Ising triangular tube, with J₁, J₂, J₃, J₄ and h

Each cell of an infinite triangular tube has spins a, b and c, each ±1. A prime marks a spin of the previous cell. The energy is the sum over cells of w = J₁(ab + bc + ac) + J₂(aa′ + bb′ + cc′) + J₃(ba′ + cb′ + ac′) + J₄abc − h(a + b + c). Bound the least energy per cell, E₀, over all sequences, for (J₁, J₂, J₃, J₄, h) = (1, 1, 1, 1, 2), (6, 1, 6, 2, 7) and (3, 4, 1, −3, 1).

A sequence is a walk v → v′ on 8 states, the last cell, and w(x) is the cost of appending x. For any function u, u(v′) − u(v) telescopes, so E₀ ≥ min [w + u(v′) − u(v)] over all steps. Any cycle's mean cost is an upper bound, and the best u reaches the minimum mean cycle.

For (1, 1, 1, 1, 2), no step is cheaper than appending +++ to −−−, so E₀ ≥ 3 − 3 − 3 + 1 − 6 = −8. Let fₖ(v) = min [w + fₖ₋₁(v′)], with f₀ = 0, be the least cost of k steps from v.

v | w(+++) | w(++−) | w(+−+) | w(+−−) | w(−++) | w(−+−) | w(−−+) | w(−−−) | f₁ | f₂ | f₃ | f₄
+++ | 4 | −2 | −2 | 0 | −2 | 0 | 0 | 2 | −2 | −8 | −14 | −20
++− | 0 | −2 | −6 | 0 | −2 | 4 | 0 | 6 | −6 | −12 | −18 | −24
+−+ | 0 | −2 | −2 | 4 | −6 | 0 | 0 | 6 | −6 | −12 | −18 | −24
+−− | −4 | −2 | −6 | 4 | −6 | 4 | 0 | 10 | −6 | −12 | −18 | −24
−++ | 0 | −6 | −2 | 0 | −2 | 0 | 4 | 6 | −6 | −12 | −18 | −24
−+− | −4 | −6 | −6 | 0 | −2 | 4 | 4 | 10 | −6 | −12 | −18 | −24
−−+ | −4 | −6 | −2 | 4 | −6 | 0 | 4 | 10 | −6 | −12 | −18 | −24
−−− | −8 | −6 | −6 | 4 | −6 | 4 | 4 | 14 | −8 | −12 | −18 | −24

Cutting the walk into free pieces of k steps gives E₀ ≥ min fₖ/k = −8, −6, −6, −6. Karp's algorithm finds the cycle (++− +−+ −++), which gives E₀ ≤ −6, leaving gaps of 10%, 0, 0, 0. Gaps are relative to the full range of the energy per cell, from the minimum to the maximum mean cycle, 20. Take u = min [fₖ + 6k] over k = 0 to 4. Then no excess Δ = w + u(v′) − u(v) + 6 is negative:

v | u | Δ(+++) | Δ(++−) | Δ(+−+) | Δ(+−−) | Δ(−++) | Δ(−+−) | Δ(−−+) | Δ(−−−)
+++ | 0 | 10 | 4 | 4 | 6 | 4 | 6 | 6 | 6
++− | 0 | 6 | 4 | 0 | 6 | 4 | 10 | 6 | 10
+−+ | 0 | 6 | 4 | 4 | 10 | 0 | 6 | 6 | 10
+−− | 0 | 2 | 4 | 0 | 10 | 0 | 10 | 6 | 14
−++ | 0 | 6 | 0 | 4 | 6 | 4 | 6 | 10 | 10
−+− | 0 | 2 | 0 | 0 | 6 | 4 | 10 | 10 | 14
−−+ | 0 | 2 | 0 | 4 | 10 | 0 | 6 | 10 | 14
−−− | −2 | 0 | 2 | 2 | 12 | 2 | 12 | 12 | 20

Δ vanishes along −++ → ++− → +−+ → −++, which repeats (++− +−+ −++), so E₀ = −J₁ − J₂ − J₃ − J₄ − h = −6. No other cycle ties. A cheapest fault, …(++− +−+ −++) −++ (++− +−+ −++)…, pays 4 on −++ → −++. Now vary h ≥ 0 alone. As E₀ is concave, certificates at the crossings and limits (not shown) prove the whole table.

a ground state | E₀ | range
(++− +−+ −++) | −4 − h | 0 ≤ h ≤ 7
(+++) | 10 − 3h | h ≥ 7

For (6, 1, 6, 2, 7), no step is cheaper than appending +−+ to +−−, so E₀ ≥ −6 + 1 − 18 − 2 − 7 = −32.

v | w(+++) | w(++−) | w(+−+) | w(+−−) | w(−++) | w(−+−) | w(−−+) | w(−−−) | f₁ | f₂ | f₃ | f₄
+++ | 20 | −8 | −8 | −4 | −8 | −4 | −4 | 16 | −8 | −36 | −58 | −82
++− | 6 | −18 | −22 | −14 | 2 | 10 | 6 | 30 | −22 | −46 | −68 | −92
+−+ | 6 | 2 | −18 | 10 | −22 | 6 | −14 | 30 | −22 | −46 | −68 | −92
+−− | −8 | −8 | −32 | 0 | −12 | 20 | −4 | 44 | −32 | −54 | −78 | −100
−++ | 6 | −22 | 2 | 6 | −18 | −14 | 10 | 30 | −22 | −46 | −68 | −92
−+− | −8 | −32 | −12 | −4 | −8 | 0 | 20 | 44 | −32 | −54 | −78 | −100
−−+ | −8 | −12 | −8 | 20 | −32 | −4 | 0 | 44 | −32 | −54 | −78 | −100
−−− | −22 | −22 | −22 | 10 | −22 | 10 | 10 | 58 | −22 | −44 | −68 | −90

So E₀ ≥ min fₖ/k = −32, −27, −26, −25. Karp's algorithm finds the cycle (++− +−− +−+ −−+ −++ −+−), which gives E₀ ≤ −23, leaving gaps of 11%, 4.9%, 3.7%, 2.5%. Gaps are relative to the full range, 81. Take u = min [fₖ + 23k] over k = 0 to 4. Then no excess Δ = w + u(v′) − u(v) + 23 is negative:

v | u | Δ(+++) | Δ(++−) | Δ(+−+) | Δ(+−−) | Δ(−++) | Δ(−+−) | Δ(−−+) | Δ(−−−)
+++ | 0 | 43 | 15 | 15 | 10 | 15 | 10 | 10 | 39
++− | 0 | 29 | 5 | 1 | 0 | 25 | 24 | 20 | 53
+−+ | 0 | 29 | 25 | 5 | 24 | 1 | 20 | 0 | 53
+−− | −9 | 24 | 24 | 0 | 23 | 20 | 43 | 19 | 76
−++ | 0 | 29 | 1 | 25 | 20 | 5 | 0 | 24 | 53
−+− | −9 | 24 | 0 | 20 | 19 | 24 | 23 | 43 | 76
−−+ | −9 | 24 | 20 | 24 | 43 | 0 | 19 | 23 | 76
−−− | 0 | 1 | 1 | 1 | 24 | 1 | 24 | 24 | 81

Δ vanishes along −+− → ++− → +−− → +−+ → −−+ → −++ → −+−, which repeats (++− +−− +−+ −−+ −++ −+−), so E₀ = J₂ − J₁ − 3J₃ = −23. No other cycle ties. A cheapest fault, …(++− +−− +−+ −−+ −++ −+−) ++− +−+ −−+ −++ −+− (++− +−− +−+ −−+ −++ −+−)…, pays 1 on ++− → +−+. Now vary h ≥ 0 alone.

a ground state | E₀ | range
(++− +−− +−+ −−+ −++ −+−) | −23 | 0 ≤ h ≤ 8
(++− +−+ −++) | −15 − h | 8 ≤ h ≤ 28
(+++) | 41 − 3h | h ≥ 28

For (3, 4, 1, −3, 1), no step is cheaper than appending −−+ to ++−, so E₀ ≥ −3 − 12 + 1 − 3 + 1 = −16.

v | w(+++) | w(++−) | w(+−+) | w(+−−) | w(−++) | w(−+−) | w(−−+) | w(−−−) | f₁ | f₂ | f₃ | f₄
+++ | 18 | 4 | 4 | −10 | 4 | −10 | −10 | 0 | −10 | −22 | −38 | −50
++− | 8 | 10 | −6 | −4 | −2 | 0 | −16 | 10 | −16 | −28 | −44 | −56
+−+ | 8 | −2 | 10 | 0 | −6 | −16 | −4 | 10 | −16 | −28 | −44 | −56
+−− | −2 | 4 | 0 | 6 | −12 | −6 | −10 | 20 | −12 | −28 | −40 | −56
−++ | 8 | −6 | −2 | −16 | 10 | −4 | 0 | 10 | −16 | −28 | −44 | −56
−+− | −2 | 0 | −12 | −10 | 4 | 6 | −6 | 20 | −12 | −28 | −40 | −56
−−+ | −2 | −12 | 4 | −6 | 0 | −10 | 6 | 20 | −12 | −28 | −40 | −56
−−− | −12 | −6 | −6 | 0 | −6 | 0 | 0 | 30 | −12 | −22 | −34 | −50

So E₀ ≥ min fₖ/k = −16, −14, −44/3, −14. Karp's algorithm finds the cycle (++− −−+), which gives E₀ ≤ −14, leaving gaps of 4.5%, 0, 1.5%, 0. Gaps are relative to the full range, 44. Take u = min [fₖ + 14k] over k = 0 to 4. Then no excess Δ = w + u(v′) − u(v) + 14 is negative:

v | u | Δ(+++) | Δ(++−) | Δ(+−+) | Δ(+−−) | Δ(−++) | Δ(−+−) | Δ(−−+) | Δ(−−−)
+++ | 0 | 32 | 16 | 16 | 4 | 16 | 4 | 4 | 14
++− | −2 | 24 | 24 | 8 | 12 | 12 | 16 | 0 | 26
+−+ | −2 | 24 | 12 | 24 | 16 | 8 | 0 | 12 | 26
+−− | 0 | 12 | 16 | 12 | 20 | 0 | 8 | 4 | 34
−++ | −2 | 24 | 8 | 12 | 0 | 24 | 12 | 16 | 26
−+− | 0 | 12 | 12 | 0 | 4 | 16 | 20 | 8 | 34
−−+ | 0 | 12 | 0 | 16 | 8 | 12 | 4 | 20 | 34
−−− | 0 | 2 | 6 | 6 | 14 | 6 | 14 | 14 | 44

Δ vanishes along −−+ → ++− → −−+, which repeats (++− −−+), so E₀ = J₃ − J₁ − 3J₂ = −14. The only other such cycles, (+−+ −+−) and (+−− −++), share no state with it or each other, so there is no residual entropy. Now vary h ≥ 0 alone.

a ground state | E₀ | range
(++− −−+) | −14 | 0 ≤ h ≤ 9
(+++ +−−) | −5 − h | 9 ≤ h ≤ 13
(+++) | 21 − 3h | h ≥ 13